Sobolev-type inequalities for a cubic potential in three dimensions

(a) A particle in three dimensions has H = −∇² + V with V = r³ (ħ²/2m = 1). E₀ is its lowest energy with angular momentum ℓ = 1. Bound E₀ from below by integrals over the classically allowed region.
(b) As in (a), with ℓ = 3.

Bounds are rounded outwards (lower ones down, upper ones up), and integrals are rounded up. Gaps and percentages come from the rounded numbers as printed.

(a) Writing ψ = rYf(r), with Y a spherical harmonic, makes f a radial function in 5 dimensions, with ∇²f = f″ + 4f′/r and weight r⁴.

On the line, a well −v binds with energy at most κ², where κ^(2p − 1) = Cₚ∫vᵖ, C₁ = 1/2, C₂ = 3/16 and C₃ = 5/36 (Keller's sharp form of Sobolev's inequality). In the variable ln r, H ≥ μ says that the well r²(μ − V) binds with κ ≤ 3/2. V increases, so for μ = V(R) it is enough that Cₚ∫r^(2p − 1)(μ − V)ᵖ dr over (0, R) is at most (3/2)^(2p − 1).

With r = Rs, μ − V = a(1 − s³), where a = R³. Let Iₚ = ∫r^(2p − 1)(μ − V)ᵖ over (0, R).

I₁ = R²(3a/10) = 3R⁵/10. At R = 1.55 that is at most 2.684, within the allowed 3, so E₀ ≥ 1.55³ = 29791/8000 > 3.723.

I₂ = R⁴(9a²/140) = 9R¹⁰/140. At R = 1.75 that is at most 17.32, within the allowed 18, so E₀ ≥ 1.75³ = 343/64 > 5.359.

I₃ = R⁶(a³/60) = R¹⁵/60. At R = 1.7 that is at most 47.71, within the allowed 2187/40, so E₀ ≥ 1.7³ = 4913/1000 = 4.913.

Upper bound. The mean energy of any trial state is at least E₀. The state f = e^(−a²r²/2) has ⟨rⁿ⁺²⟩/⟨rⁿ⟩ = (n + 5)/(2a²) and ⟨r⟩ = 8/(3√π·a), and kinetic energy 5a²/2. So ⟨H⟩ = 5a²/2 + 8/(√π·a³), which has a minimum near a = 1.22, and a = 6/5 gives E₀ ≤ 18/5 + 125/(27√π) < 6.212.

So 5.359 ≤ E₀ ≤ 6.212, a gap of 14% of the height above the bottom of the well. Numerically (uncertified) E₀ ≈ 6.1919. On the same scale the lower bounds 3.723, 5.359 and 4.913 miss it by 40%, 13% and 21%, and the upper by 0.32%.

(b) Writing ψ = r³Yf(r), with Y a spherical harmonic, makes f a radial function in 9 dimensions, with ∇²f = f″ + 8f′/r and weight r⁸.

In the variable ln r, H ≥ μ says that the well r²(μ − V) binds with κ ≤ 7/2. V increases, so for μ = V(R) it is enough that Cₚ∫r^(2p − 1)(μ − V)ᵖ dr over (0, R) is at most (7/2)^(2p − 1).

With r = Rs, μ − V = a(1 − s³), where a = R³.

I₁ = R²(3a/10) = 3R⁵/10. At R = 1.85 that is at most 6.501, within the allowed 7, so E₀ ≥ 1.85³ = 50653/8000 > 6.331.

I₂ = R⁴(9a²/140) = 9R¹⁰/140. At R = 2.26 that is at most 223.5, within the allowed 686/3, so E₀ ≥ 2.26³ > 11.543.

I₃ = R⁶(a³/60) = R¹⁵/60. At R = 2.27 that is at most 3650, within the allowed 151263/40, so E₀ ≥ 2.27³ > 11.697.

Upper bound. The state f = e^(−a²r²/2) has ⟨rⁿ⁺²⟩/⟨rⁿ⟩ = (n + 9)/(2a²) and ⟨r⟩ = 128/(35√π·a), and kinetic energy 9a²/2. So ⟨H⟩ = 9a²/2 + 128/(7√π·a³), which has a minimum near a = 1.28, and a = 32/25 gives E₀ ≤ 4608/625 + 15625/(1792√π) < 12.293.

So 11.697 ≤ E₀ ≤ 12.293, a gap of 4.9% of the height above the bottom of the well. Numerically (uncertified) E₀ ≈ 12.2735. On the same scale the lower bounds 6.331, 11.543 and 11.697 miss it by 48%, 6.0% and 4.7%, and the upper by 0.16%.